The second gap of the optical superlattice 3 cos 2x + 5 cos 4x − 6 cos 6x + 6 cos 8x

An atom on the infinite line has H = −d²/dx² + V with V = 3 cos 2x + 5 cos 4x − 6 cos 6x + 6 cos 8x, of period π, in recoil units. Bound the gap between bands 2 and 3.

Bounds are rounded outwards (lower ones down, upper ones up). Percentages, and bounds on the gap for this V, come from the printed numbers.

V is even, so by Floquet theory gap n lies between the levels aₙ and bₙ that grow out of cos nx and sin nx. Here they are a₂ and b₂, of period π. Subdividing the period proves V ≥ v = −13.9, against −20 from the amplitudes alone.

a₂ is the second level among 1, cos 2x, cos 4x, …, where
V × 1 = 3 cos 2x + 5 cos 4x − 6 cos 6x + 6 cos 8x
V cos 2x = 1.5 + 2.5 cos 2x − 1.5 cos 4x + 5.5 cos 6x − 3 cos 8x + 3 cos 10x
V cos 4x = 2.5 − 1.5 cos 2x + 3 cos 4x + 1.5 cos 6x + 2.5 cos 8x − 3 cos 10x + 3 cos 12x
V cos 6x = −3 + 5.5 cos 2x + 1.5 cos 4x + 1.5 cos 8x + 2.5 cos 10x − 3 cos 12x + 3 cos 14x
Twice the mean of f(H − E)g, for f and g up to cos 6x, is the matrix

  [−2E, 3, 5, −6]
  [3, 6.5 − E, −1.5, 5.5]
  [5, −1.5, 19 − E, 1.5]
  [−6, 5.5, 1.5, 36 − E]

At E = 6.64 its pivots in Gaussian elimination (exact in sign) are −13.3, 0.538, 14.0 and −0.189. As two are negative, min–max gives a₂ < 6.64. On the omitted waves H − E ≥ q² + v − E, where q ≥ 8 is the wave number. So the Schur complement is at least the matrix minus Σ uuᵀ/(q² + v − E), with u each wave's column of couplings. For the lower bound take E = 6.52:

omitted | u | denominator
cos 8x | (6, −3, 2.5, 1.5) | 64 − 13.9 − 6.52 = 43.58
cos 10x | (0, 3, −3, 2.5) | 100 − 13.9 − 6.52 = 79.58
cos 12x | (0, 0, 3, −3) | 144 − 13.9 − 6.52 = 123.58
cos 14x | (0, 0, 0, 3) | 196 − 13.9 − 6.52 = 175.58

The entries that change are
(1, 1): −13.04 − 36/43.58 ≈ −13.8661
(1, 2): 3 + 18/43.58 ≈ 3.4130
(1, 3): 5 − 15/43.58 ≈ 4.6558
(1, 4): −6 − 9/43.58 ≈ −6.2065
(2, 2): −0.02 − 9/43.58 − 9/79.58 ≈ −0.3396
(2, 3): −1.5 + 7.5/43.58 + 9/79.58 ≈ −1.2148
(2, 4): 5.5 + 4.5/43.58 − 7.5/79.58 ≈ 5.5090
(3, 3): 12.48 − 6.25/43.58 − 9/79.58 − 9/123.58 ≈ 12.1507
(3, 4): 1.5 − 3.75/43.58 + 7.5/79.58 + 9/123.58 ≈ 1.5810
(4, 4): 29.48 − 2.25/43.58 − 6.25/79.58 − 9/123.58 − 9/175.58 ≈ 29.2257

The pivots become −13.9, 0.500, 13.7 and 0.332. As only one is negative, a₂ ≥ 6.52.

b₂ is the lowest level among sin 2x, sin 4x, sin 6x, …, where
V sin 2x = −2.5 sin 2x + 4.5 sin 4x − 0.5 sin 6x − 3 sin 8x + 3 sin 10x
V sin 4x = 4.5 sin 2x − 3 sin 4x + 1.5 sin 6x + 2.5 sin 8x − 3 sin 10x + 3 sin 12x
V sin 6x = −0.5 sin 2x + 1.5 sin 4x + 1.5 sin 8x + 2.5 sin 10x − 3 sin 12x + 3 sin 14x
V sin 8x = −3 sin 2x + 2.5 sin 4x + 1.5 sin 6x + 1.5 sin 10x + 2.5 sin 12x − 3 sin 14x + 3 sin 16x
Up to sin 8x the matrix is

  [1.5 − E, 4.5, −0.5, −3]
  [4.5, 13 − E, 1.5, 2.5]
  [−0.5, 1.5, 36 − E, 1.5]
  [−3, 2.5, 1.5, 64 − E]

At E = −0.28 its pivots are 1.78, 1.90, 32.1 and −0.286. As one is negative, b₂ < −0.28. For the lower bound take E = −0.48:

omitted | u | denominator
sin 10x | (3, −3, 2.5, 1.5) | 100 − 13.9 + 0.48 = 86.58
sin 12x | (0, 3, −3, 2.5) | 144 − 13.9 + 0.48 = 130.58
sin 14x | (0, 0, 3, −3) | 196 − 13.9 + 0.48 = 182.58
sin 16x | (0, 0, 0, 3) | 256 − 13.9 + 0.48 = 242.58

The entries that change are
(1, 1): 1.98 − 9/86.58 ≈ 1.87605
(1, 2): 4.5 + 9/86.58 ≈ 4.60395
(1, 3): −0.5 − 7.5/86.58 ≈ −0.58663
(1, 4): −3 − 4.5/86.58 ≈ −3.05198
(2, 2): 13.48 − 9/86.58 − 9/130.58 ≈ 13.30713
(2, 3): 1.5 + 7.5/86.58 + 9/130.58 ≈ 1.65555
(2, 4): 2.5 + 4.5/86.58 − 7.5/130.58 ≈ 2.49454
(3, 3): 36.48 − 6.25/86.58 − 9/130.58 − 9/182.58 ≈ 36.28960
(3, 4): 1.5 − 3.75/86.58 + 7.5/130.58 + 9/182.58 ≈ 1.56342
(4, 4): 64.48 − 2.25/86.58 − 6.25/130.58 − 9/182.58 − 9/242.58 ≈ 64.31975

The pivots become 1.88, 2.01, 31.3 and 2.76. As none is negative, b₂ ≥ −0.48.

So 6.8 ≤ a₂ − b₂ ≤ 7.12. With other numbers of waves in each sector:

waves | b₂ | a₂ | uncertainty/gap | time
2 | [−0.54, −0.05] | [2.0, 7.2] | 81% | 2 ms
3 | [−0.53, −0.07] | [6.21, 7.12] | 20% | 3 ms
4 | [−0.48, −0.28] | [6.52, 6.64] | 4.6% | 3 ms
5 | [−0.4466, −0.4381] | [6.530, 6.610] | 1.3% | 3 ms
6 | [−0.44588, −0.44524] | [6.5417, 6.5443] | 0.046% | 3 ms
7 | [−0.44587, −0.44540] | [6.5418, 6.5433] | 0.028% | 3 ms
8 | [−0.445841, −0.445776] | [6.54192, 6.54203] | 0.0025% | 3 ms
9 | [−0.44583817, −0.44583733] | [6.541929, 6.541945] | 0.00024% | 3 ms

The gap therefore lies in [6.98776633, 6.98778317].

Perturbatively, a₂ − b₂ is about twice the amplitude for scattering from wave number −2 to 2. Keeping only forward steps:
−2 → 0 → 2: 1.5×1.5/4 ≈ 0.563
−2 → 2: 2.5
Twice their sum is about 6.13, which is 0.877 times the true value.

Changing one amplitude:

amplitude of cos 8x | a₂ − b₂
−6 | [7.23, 7.24]
0 | [7.04, 7.05]
3 | [6.99, 7.00]
6 | [6.98, 6.99]
12 | [7.11, 7.12]
18 | [7.40, 7.41]